Bose–Bose mixture on the chain with third neighbours at filling 3/4 + 1/4

Each site of the infinite chain with third neighbours (short bonds join i to i + 1, and long bonds i to i + 3) holds any number of bosons a and b, with n = n_a + n_b. A site has 2 short bonds and 2 long bonds.
H = −Σ_short K_ij − ½ Σ_long K_ij + Σ u_i, with K_ij = a_i†a_j + ½b_i†b_j + h.c. and u = 8n_a(n_a − 1) + 8n_b(n_b − 1) − 4n_a n_b.
Bound e, the lowest energy per site at mean density ⟨n_a⟩ = 3/4 and ⟨n_b⟩ = 1/4.

Bounds and percentage ranges are rounded outwards (lower ends down, upper ends up). Gaps and other percentages come from the printed numbers.

Anderson's bound writes H as a sum of overlapping cluster Hamiltonians h, each at least its lowest level. A chemical potential handles the density: replacing u by v = u + 0.65n_a + 3.92n_b shifts e by 1.4675. Each h conserves N = Σ n, so small N can be diagonalized (levels at or near the minimum are rounded down, to certified floors). For the tail of large N, h is bounded by a sum of one-site floors, since K_ij ≤ κ_i + κ_j with κ = n_a + ½n_b, and minimizing over the composition gives u ≥ 3n² − 8n. Of the coefficients of n_a and n_b, the lower is used for n.
A short bond has h = −K₁₂ + (1/3)(v₁ + v₂). On |ab, a⟩, |a², b⟩, |a²b, 0⟩ (symmetrized) it is [−7/75, −√2, −√2; −√2, 1061/150, −1/2; −√2, −1/2, 661/150]. For N = 0…6 the lowest levels, with their (N_a, N_b), are 0, −0.783 (1, 0), −0.785 (1, 1), −0.7862 (2, 1), −0.47 (2, 2), 2.176 (3, 2), 5.854 (3, 3). For whole n the floor is n² − 3.45n ≥ 3n − 10.35 on each end, so h ≥ 3N − 20.7, which is at least 0.3 from N = 7 on.
A long bond has 1/2 times the h of a short bond.
So e ≥ −1.4675 − 0.7862 − 0.3931 ≥ −2.647.

Trial states bound e from above. The best Gutzwiller product of one-site states that was found has probabilities P(0), P(1), … ≈ 0.243, 0.524, 0.224, 0.009, <0.001, … with |⟨a⟩| = 0.59 and |⟨b⟩| = 0.44. From its unrounded amplitudes, on-site energy −0.58499 and hopping −1.34295 give e ≤ −1.927. Products of clusters of 2 sites, holding 1/2 of the short bonds, give −1.976. Matrix-product states of bond dimension 2, 4 and 8 give −2.033, −2.062 and −2.085.

In the table, a cluster's bonds first have equal weights within a class, each with its share of its ends. Then each u, n_a, n_b and bond gets its own weight. The chemical potential is optimized for every entry. Sectors up to the listed N are certified one by one, on symmetric states, which hold the lowest level by Perron–Frobenius. Gaps from the reweighted bounds to −2.085 are relative to T = 1.50, the size of the hopping energy in the matrix-product state.
clusters | sites | N ≤ | states in the largest sector | e ≥ (equal) | e ≥ (reweighted) | gap | seconds
bonds | 2, 2 | 18 | 50 | −2.645 | −2.645 | 37% | 2
pairs of adjacent bonds of one class | 3, 3 | 11 | 300 | −2.409 | −2.408 | 22% | 3
4-rings | 4, 4 | 14 | 7200 | −2.370 | −2.369 | 19% | 16
4 consecutive sites | 4 | 14 | 7200 | −2.371 | −2.370 | 19% | 9

For the 4-rings, leaving the weights of n, of u or of the bonds unoptimized gives −2.369, −2.370 or −2.370. With all weights free, also making equivalent sites agree on every P(n) up to n = 4 adds nothing visible. Thus −2.369 ≤ e ≤ −2.085, and the Gutzwiller bound is too high by 10% to 30% of T.

With the hopping scaled by s, using reweighted pairs of adjacent bonds of one class:
s | e ≥ | Gutzwiller e ≤
1/4 | −1.249 | −1.160
1/2 | −1.574 | −1.364
3/4 | −1.966 | −1.619
5/4 | −2.889 | −2.289
3/2 | −3.402 | −2.699
2 | −4.495 | −3.630
As e is concave in s, the true hopping energy at s = 1 is at least (−4.495 + 2.085)/1 = −2.41 and at most (−2.085 + 1.249)/0.75 < −1.114.